Envelope bounds from Coulomb and oscillator tangents

(a) A particle in two dimensions has H = −∇² + V with V = r/2 + 2√(r² + 16) (ħ²/2m = 1). E(n, ℓ) is the level with n radial nodes and angular momentum ℓ. Enclose E(0, 0), E(1, 2) and E(2, 1).
(b) As in (a), with V = 2r + 2√(r² + 16).
(c) As in (a), with V = 8r + 2√(r² + 16).

Bounds are rounded outwards (lower ones down, upper ones up). Percentage gaps come from the rounded numbers as printed.

(a) Here V′ = 1/2 + 2r/√(r² + 16), and
  (r²V′)′ = 4r²(r² + 24)/(r² + 16)^(3/2) + r ≥ 0
  (V′/r)′ = −2r/(r² + 16)^(3/2) − 1/(2r²) ≤ 0
So V is convex in −1/r and concave in r². It lies above each tangent A − Z/r, with levels A − Z²/(2n + 2ℓ + 1)², and below each tangent B + ω²r², with levels B + ω(4n + 2ℓ + 2).

E(0, 0). The best Coulomb contact solves r³V′ = 1/2, near r = 0.821. At r = 3/4, Z = r²V′ = 9/32 + 27√265/2120 and A = V + rV′ = 3/4 + 137√265/265, so E ≥ 3/4 + 137√265/265 − (9/32 + 27√265/2120)² > 8.92. For the oscillator r³V′ = 2 near 1.23. At r = 4/3, ω² = V′/(2r) = 3/16 + 3√10/40 and B = V − rV′/2 = 1/3 + 38√10/15, so E ≤ 1/3 + 38√10/15 + 2√(3/16 + 3√10/40) < 9.65.

E(1, 2). The best Coulomb contact solves r³V′ = 49/2, near r = 2.50. At r = 5/2, Z = r²V′ = 25/8 + 125√89/178 and A = V + rV′ = 5/2 + 114√89/89, so E ≥ 5/2 + 114√89/89 − (25/56 + 125√89/1246)² > 12.64. For the oscillator r³V′ = 50 near 3.08. At r = 3, ω² = V′/(2r) = 17/60 and B = V − rV′/2 = 179/20, so E ≤ 179/20 + 10√(17/60) = 179/20 + √255/3 < 14.28.

E(2, 1). The best Coulomb contact solves r³V′ = 49/2, near r = 2.50. At r = 5/2, Z = r²V′ = 25/8 + 125√89/178 and A = V + rV′ = 5/2 + 114√89/89, so E ≥ 5/2 + 114√89/89 − (25/56 + 125√89/1246)² > 12.64. For the oscillator r³V′ = 72 near 3.42. At r = 7/2, ω² = V′/(2r) = 1/14 + 2√113/113 and B = V − rV′/2 = 7/8 + 177√113/226, so E ≤ 7/8 + 177√113/226 + 12√(1/14 + 2√113/113) < 15.32.

The bounds, and their gap as a share of the state's kinetic energy, are
level | lower | upper | numerical (uncertified) | kinetic energy (uncertified) | gap
E(0, 0) | 8.92 | 9.65 | 9.566 | 0.637 | 115%
E(1, 2) | 12.64 | 14.28 | 14.084 | 2.54 | 65%
E(2, 1) | 12.64 | 15.32 | 15.035 | 2.93 | 91%

(b) Here V′ = 2 + 2r/√(r² + 16), and
  (r²V′)′ = 4r²(r² + 24)/(r² + 16)^(3/2) + 4r ≥ 0
  (V′/r)′ = −2r/(r² + 16)^(3/2) − 2/r² ≤ 0
So V is convex in −1/r and concave in r².

E(0, 0). The best Coulomb contact solves r³V′ = 1/2, near r = 0.602. At r = 2/3, Z = r²V′ = 8/9 + 8√37/333 and A = V + rV′ = 8/3 + 152√37/111, so E ≥ 8/3 + 152√37/111 − (8/9 + 8√37/333)² > 9.92. For the oscillator r³V′ = 2 near 0.934. At r = 1, ω² = V′/(2r) = 1 + √17/17 and B = V − rV′/2 = 1 + 33√17/17, so E ≤ 1 + 33√17/17 + 2√(1 + √17/17) < 11.24.

E(1, 2). The best Coulomb contact solves r³V′ = 49/2, near r = 2.04. At r = 2, Z = r²V′ = 8 + 8√5/5 and A = V + rV′ = 8 + 24√5/5, so E ≥ 8 + 24√5/5 − (8/7 + 8√5/35)² > 15.99. For the oscillator r³V′ = 50 near 2.53. At r = 5/2, ω² = V′/(2r) = 2/5 + 2√89/89 and B = V − rV′/2 = 5/2 + 153√89/178, so E ≤ 5/2 + 153√89/178 + 10√(2/5 + 2√89/89) < 18.44.

E(2, 1). The best Coulomb contact solves r³V′ = 49/2, near r = 2.04. At r = 2, Z = r²V′ = 8 + 8√5/5 and A = V + rV′ = 8 + 24√5/5, so E ≥ 8 + 24√5/5 − (8/7 + 8√5/35)² > 15.99. For the oscillator r³V′ = 72 near 2.84. At r = 3, ω² = V′/(2r) = 8/15 and B = V − rV′/2 = 56/5, so E ≤ 56/5 + 12√(8/15) = 56/5 + 8√30/5 < 19.97.

The bounds, and their gap as a share of the state's kinetic energy, are
level | lower | upper | numerical (uncertified) | kinetic energy (uncertified) | gap
E(0, 0) | 9.92 | 11.24 | 11.003 | 1.07 | 123%
E(1, 2) | 15.99 | 18.44 | 18.026 | 3.74 | 66%
E(2, 1) | 15.99 | 19.97 | 19.371 | 4.25 | 94%

(c) Here V′ = 8 + 2r/√(r² + 16), and
  (r²V′)′ = 4r²(r² + 24)/(r² + 16)^(3/2) + 16r ≥ 0
  (V′/r)′ = −2r/(r² + 16)^(3/2) − 8/r² ≤ 0
So V is convex in −1/r and concave in r².

E(0, 0). The best Coulomb contact solves r³V′ = 1/2, near r = 0.394. At r = 2/5, Z = r²V′ = 32/25 + 8√101/2525 and A = V + rV′ = 32/5 + 408√101/505, so E ≥ 32/5 + 408√101/505 − (32/25 + 8√101/2525)² > 12.7. For the oscillator r³V′ = 2 near 0.622. At r = 2/3, ω² = V′/(2r) = 6 + 3√37/74 and B = V − rV′/2 = 8/3 + 146√37/111, so E ≤ 8/3 + 146√37/111 + 2√(6 + 3√37/74) < 15.7.

E(1, 2). The best Coulomb contact solves r³V′ = 49/2, near r = 1.41. At r = 3/2, Z = r²V′ = 18 + 27√73/146 and A = V + rV′ = 24 + 82√73/73, so E ≥ 24 + 82√73/73 − (18/7 + 27√73/1022)² > 25.7. For the oscillator r³V′ = 50 near 1.78. At r = 5/3, ω² = V′/(2r) = 171/65 and B = V − rV′/2 = 191/13, so E ≤ 191/13 + 10√(171/65) < 31.0.

E(2, 1). The best Coulomb contact solves r³V′ = 49/2, near r = 1.41. At r = 3/2, Z = r²V′ = 18 + 27√73/146 and A = V + rV′ = 24 + 82√73/73, so E ≥ 24 + 82√73/73 − (18/7 + 27√73/1022)² > 25.7. For the oscillator r³V′ = 72 near 2.01. At r = 2, ω² = V′/(2r) = 2 + √5/10 and B = V − rV′/2 = 8 + 18√5/5, so E ≤ 8 + 18√5/5 + 12√(2 + √5/10) < 34.0.

The bounds, and their gap as a share of the state's kinetic energy, are
level | lower | upper | numerical (uncertified) | kinetic energy (uncertified) | gap
E(0, 0) | 12.7 | 15.7 | 15.06 | 2.39 | 126%
E(1, 2) | 25.7 | 31.0 | 29.85 | 7.51 | 71%
E(2, 1) | 25.7 | 34.0 | 32.48 | 8.44 | 98%